A massless particle in a harmonic trap with a Gaussian plug in one dimension: local-energy bounds for a nonlocal operator

In the continuum in one dimension (ħ = c = 1), H = |p| + V(r), where |p| = √(−∇²), r = |x| and V = r²/2 + e^(−0.5r²). Bound the lowest level E for even parity and odd parity. Gaps are relative to the kinetic energy.

Bounds are rounded outwards (lower ones down, upper ones up). Gaps come from the printed numbers.

Dividing out x turns the odd sector into the radial problem in D = 3 dimensions, and the even one has D = 1. The kernel of |p| is negative off the diagonal, so Barta's inequality survives: E ≥ inf L, with L = V + (|p|ψ)/ψ, for any positive ψ. Take ψ = z^h Q(z), with z = a²/(a² + r²), h = (D + 1)/2 and a polynomial Q. Since z^h is the Poisson kernel, |p| acts on it by a derivative in a, and further derivatives give |p|z^(h+j) = z^h Tⱼ(z)/a, with T₀ = 2hz − 1 and Tⱼ₊₁ = Tⱼ + [Tⱼ/2 − (1 − z)(hTⱼ + zTⱼ′)]/(h + j). For each number of terms, a is chosen anew and linear programs choose Q, which is rounded to integers, and interval arithmetic proves each infimum. The tables show L at a few radii, the Ritz upper bound from the same functions, and the gap between the two bounds.

For even parity, D = 1, and the recursion starts with T₀ = −1 + 2z, T₁ = −1/2 − 2z + 4z², T₂ = −3/8 − 3z/4 − 3z² + 6z³ and T₃ = −5/16 − z/2 − z² − 4z³ + 8z⁴.
- a = 2 and Q = 1 give L = V + (−1 + 2z)/2 ≥ 1.4, tightest at r ≈ 0.91. This ψ has ⟨|p|⟩ = 1/4 and ⟨V⟩ ≈ 2.5872.
- a = 1.2 and Q = 13 − 6z give L = V + (−25 + 95z − 60z²)/(3Q) ≥ 1.45, tightest at r ≈ 1.1.
- a = 2 and Q = 1 + 5661z − 3164z² give L = V + (−1645 − 8947z + 32136z² − 18984z³)/(2Q) ≥ 1.512, tightest at r = 0.
- a = 2.5 and Q = 4 − 30z + 75z² − 39z³ give L = V + (−79 + 500z − 4896z² + 9696z³ − 4992z⁴)/(40Q) ≥ 1.572, tightest at r ≈ 0 and 1.3.
- a = 2.5 and Q = 1 + 3609z − 25742z² + 70729z³ − 66805z⁴ + 20831z⁵ give L ≥ 1.5866, tightest at r ≈ 0.43 and 1.4.
terms | L(0.12) | L(0.4) | L(0.8) | L(1.5) | L(4) | lower | upper | gap | lower bound's time
1 | 1.496 | 1.465 | 1.408 | 1.590 | 7.700 | 1.4 | 2.8372 | 319% | 4 ms
2 | 1.484 | 1.525 | 1.499 | 1.541 | 7.532 | 1.45 | 1.7321 | 63% | 90 ms
3 | 1.513 | 1.517 | 1.513 | 1.625 | 6.858 | 1.512 | 1.6103 | 22% | 0.1 s
4 | 1.574 | 1.584 | 1.587 | 1.582 | 2.372 | 1.572 | 1.5934 | 4.7% | 0.1 s
6 | 1.5877 | 1.5867 | 1.5883 | 1.5871 | 3.083 | 1.5866 | 1.58967 | 0.68% | 0.2 s
With up to eight terms Ritz reaches 1.58954, which leaves a gap of 0.65% of the kinetic energy, itself about 0.451.

For odd parity, D = 3, and the recursion starts with T₀ = −1 + 4z, T₁ = −1/4 − 2z + 6z², T₂ = −1/8 − z/2 − 3z² + 8z³ and T₃ = −5/64 − z/4 − 3z²/4 − 4z³ + 10z⁴.
- a = 2 and Q = 1 give L = V + (−1 + 4z)/2 ≥ 2.17, tightest at r ≈ 1.2. This ψ has ⟨|p|⟩ = 3/4 and ⟨V⟩ ≈ 2.3726.
- a = 1.5 and Q = 5 − 3z give L = V + (−17 + 104z − 72z²)/(6Q) ≥ 2.23, tightest at r ≈ 0 and 1.3.
- a = 4 and Q = 13 − 42z + 35z² give L = V + (−55 + 948z − 2856z² + 2240z³)/(32Q) ≥ 2.323, tightest at r ≈ 1.1.
- a = 2.5 and Q = 21 − 145z + 319z² − 164z³ give L = V + (−189 + 4088z − 27264z² + 51328z³ − 26240z⁴)/(40Q) ≥ 2.386, tightest at r ≈ 1.5.
- a = 2.5 and Q = 1 + 6831z − 48843z² + 125715z³ − 118446z⁴ + 37707z⁵ give L ≥ 2.4124, tightest at r ≈ 0.69 and 1.5.
terms | L(0.25) | L(0.6) | L(1.5) | L(3) | L(6) | lower | upper | gap | lower bound's time
1 | 2.47 | 2.35 | 2.23 | 4.63 | 17.70 | 2.17 | 3.123 | 88% | 3 ms
2 | 2.28 | 2.34 | 2.26 | 4.55 | 17.62 | 2.23 | 2.550 | 30% | 70 ms
3 | 2.430 | 2.380 | 2.367 | 2.394 | 18.29 | 2.323 | 2.6374 | 29% | 0.1 s
4 | 2.400 | 2.425 | 2.386 | 2.571 | 17.89 | 2.386 | 2.4243 | 3.5% | 0.1 s
6 | 2.4215 | 2.4128 | 2.4125 | 2.4304 | 17.43 | 2.4124 | 2.41766 | 0.49% | 0.2 s
With up to eight terms Ritz reaches 2.41736, which leaves a gap of 0.46% of the kinetic energy, itself about 1.08.

The step from even parity to odd parity is between 0.8228 and 0.8308.